Two-orbital bosons with pair exchange on the fishbone chain at filling 1

Each site of the infinite fishbone chain (a backbone of A sites, each with two B sites hanging from it) holds any number of bosons a and b, with n = n_a + n_b. An A site (1/3 of all) has 2 backbone bonds and 2 side bonds, and a B site has 1 side bond.
H = −Σ_backbone K_ij − Σ_side K_ij + Σ u_i, with K_ij = a_i†a_j + b_i†b_j + h.c. and u = 9n(n − 1) − 3(a†² + b†²)(a² + b²).
Bound e, the lowest energy per site at mean density ⟨n⟩ = 1.

Bounds and percentage ranges are rounded outwards (lower ends down, upper ends up). Gaps and other percentages come from the printed numbers.

Anderson's bound writes H as a sum of overlapping cluster Hamiltonians h, each at least its lowest level. A chemical potential handles the density: replacing u by v = u − 3n shifts e by −3. Each h conserves N = Σ n, so small N can be diagonalized (levels at or near the minimum are rounded down, to certified floors). For the tail of large N, h is bounded by a sum of one-site floors, since ±K_ij ≤ n_i + n_j, and (a†² + b†²)(a² + b²) ≤ n² gives u ≥ −9n + 6n².
A backbone bond has h = −K₁₂ + ¼(v₁ + v₂). On |b, b⟩, |a, b⟩, |a, a⟩, |b², 0⟩, |ab, 0⟩, |a², 0⟩ (symmetrized) it is [−3/2, 0, 0, −2, 0, 0; 0, −3/2, 0, 0, −2, 0; 0, 0, −3/2, 0, 0, −2; −2, 0, 0, 3/2, 0, −3/2; 0, −2, 0, 0, 3, 0; 0, 0, −2, −3/2, 0, 3/2]. For N = 0…4 the lowest levels are 0, −1.75, −2.8861, −2.551, −1.536. For whole n the floor is 1.5n² − 4n ≥ 3n − 8 on each end, so h ≥ 3N − 16, which is at least −1 from N = 5 on.
A side bond, from A to B, has h = −K₁₂ + ¼v₁ + v₂. For N = 0…4 the lowest levels are 0, −3.38, −4.6165, −3.822, −1.428. For whole n the floor is 1.5n² − 4n ≥ 5n − 13.5 on A and 6n² − 13n ≥ 5n − 12 on B, so h ≥ 5N − 25.5, which is at least −0.5 from N = 5 on.
So e ≥ 3 + 1/3 × (−2.8861) + 2/3 × (−4.6165) ≥ −1.040.

For the star of bonds around an A site, let h be 0.83u − 2.26n at the centre, plus the mean of 0.17u − 0.6n − K over its 2 backbone neighbours, plus the mean of 2u − 5.72n − 2K over its 2 side neighbours. For N = 0…9 the lowest levels are 0, −4.06, −7.325, −9.314, −9.953, −10.291, −10.299, −9.976, −9.056, −7.574, and none is below −5.819 from there to N = 13. For whole n the floor is 4.98n² − 12.73n ≥ 3n − 11.54 on the centre, 0.51n² − 1.565n ≥ 3n − 10.1 on each of 2 tips and 6n² − 12.86n ≥ 3n − 9.86 on each of 2 tips, so h ≥ 3N − 51.46, which is at least −9.46 from N = 14 on. The stars add up to H with u replaced by u − 2.86n, so e ≥ 2.86 + 1/3 × (−10.299) ≥ −0.573.

Trial states bound e from above. The best Gutzwiller product of one-site states that was found has probabilities P(0), P(1), … ≈ 0.146, 0.690, 0.161, 0.003, <0.001, … with a condensate amplitude of 0.77 on A, and 0.055, 0.901, 0.044, <0.001, … with a condensate amplitude of 0.46 on B. From its unrounded amplitudes, on-site energy 0.612 and hopping −0.878 give e ≤ −0.266. Products of clusters of 2 and 1 sites, holding 1/2 of the side bonds, give −0.322. A pair gas starts from n = 1 everywhere, each site in its lowest state, with energy 0. Exciting a bond to the normalized first-order correction to its two sites costs Δ = 7.2, with matrix element τ = 0.8√5 on backbone and side bonds. Let ψ be the square root of a distribution that excites disjoint bonds with weight y² each, y = 0.19 and 0.21. As ψ ≥ 0 and no off-diagonal element of H is positive, other hops can be dropped, and a bond that is excited with probability w adds at most w(Δ − 2τ/y). The monomer–dimer recursion gives w ≥ 0.02795 and 0.03825. With 1/3 and 2/3 bonds per site that adds at most −0.359, so e ≤ −0.359. Matrix-product states of bond dimension 2, 4, 8 and 12 give −0.380, −0.452, −0.474 and −0.475.

In the table, a cluster's bonds first have equal weights within a class, each with its share of its ends. Then each u, n and bond gets its own weight. The chemical potential is optimized for every entry. Sectors up to the listed N are certified one by one, on symmetric states, which hold the lowest level by Perron–Frobenius. Gaps from the reweighted bounds to −0.475 are relative to T = 0.939, the size of the hopping energy in the matrix-product state.
clusters | sites | N ≤ | states in the largest sector | e ≥ (equal) | e ≥ (reweighted) | gap | seconds
bonds | 2, 2 | 18 | 1330 | −1.040 | −1.001 | 56% | 2
pairs of adjacent bonds of one class | 3, 3 | 8 | 671 | −0.777 | −0.756 | 30% | 0.6
stars | 5 | 13 | 138644 | −0.577 | −0.571 | 10% | 73

Once averaged over the lattice's symmetries, a state has the same ⟨n⟩, ⟨u⟩ and ⟨K⟩ throughout each class, and reweighting exploits that. The optimum of the equally weighted stars has these uncertified averages:
part | averages | its best share of the class's u or K
α: 1 A site of degree 4 | ⟨n⟩ = 1.04, ⟨u⟩ = 1.12 | 0.83
β: 2 A sites of degree 1 | ⟨n⟩ = 0.99, ⟨u⟩ = 0.69 | 0.17
γ: 2 B sites of degree 1 | ⟨n⟩ = 0.99, ⟨u⟩ = 0.29 | 1.00
2 backbone bonds α–β | ⟨K⟩ = 1.20 | 1.00
2 side bonds α–γ | ⟨K⟩ = 1.06 | 1.00
After reweighting, ⟨u⟩ = 1.02 on A sites, ⟨u⟩ = 0.29 on B sites, ⟨K⟩ = 1.26 on backbone bonds and ⟨K⟩ = 1.03 on side bonds. Leaving the weights of n or of u unoptimized gives −0.571 or −0.575. With all weights free, also making equivalent sites agree on every P(n) up to n = 4 gives −0.569. At the reweighted optimum (−0.571) the 5-site cluster has N = 5 and 6 with weights 0.96 and 0.04. Thus −0.569 ≤ e ≤ −0.475, and the Gutzwiller bound is too high by 22% to 33% of T.

With the hopping scaled by s, using reweighted pairs of adjacent bonds of one class:
s | e ≥ | Gutzwiller e ≤
1/4 | −0.054 | 0.000
1/2 | −0.211 | 0.000
3/4 | −0.453 | −0.082
5/4 | −1.107 | −0.514
3/2 | −1.497 | −0.809
2 | −2.370 | −1.509
As e is concave in s, the true hopping energy at s = 1 is at least (−2.37 + 0.475)/1 = −1.895 and at most (−0.475 + 0.054)/0.75 < −0.561.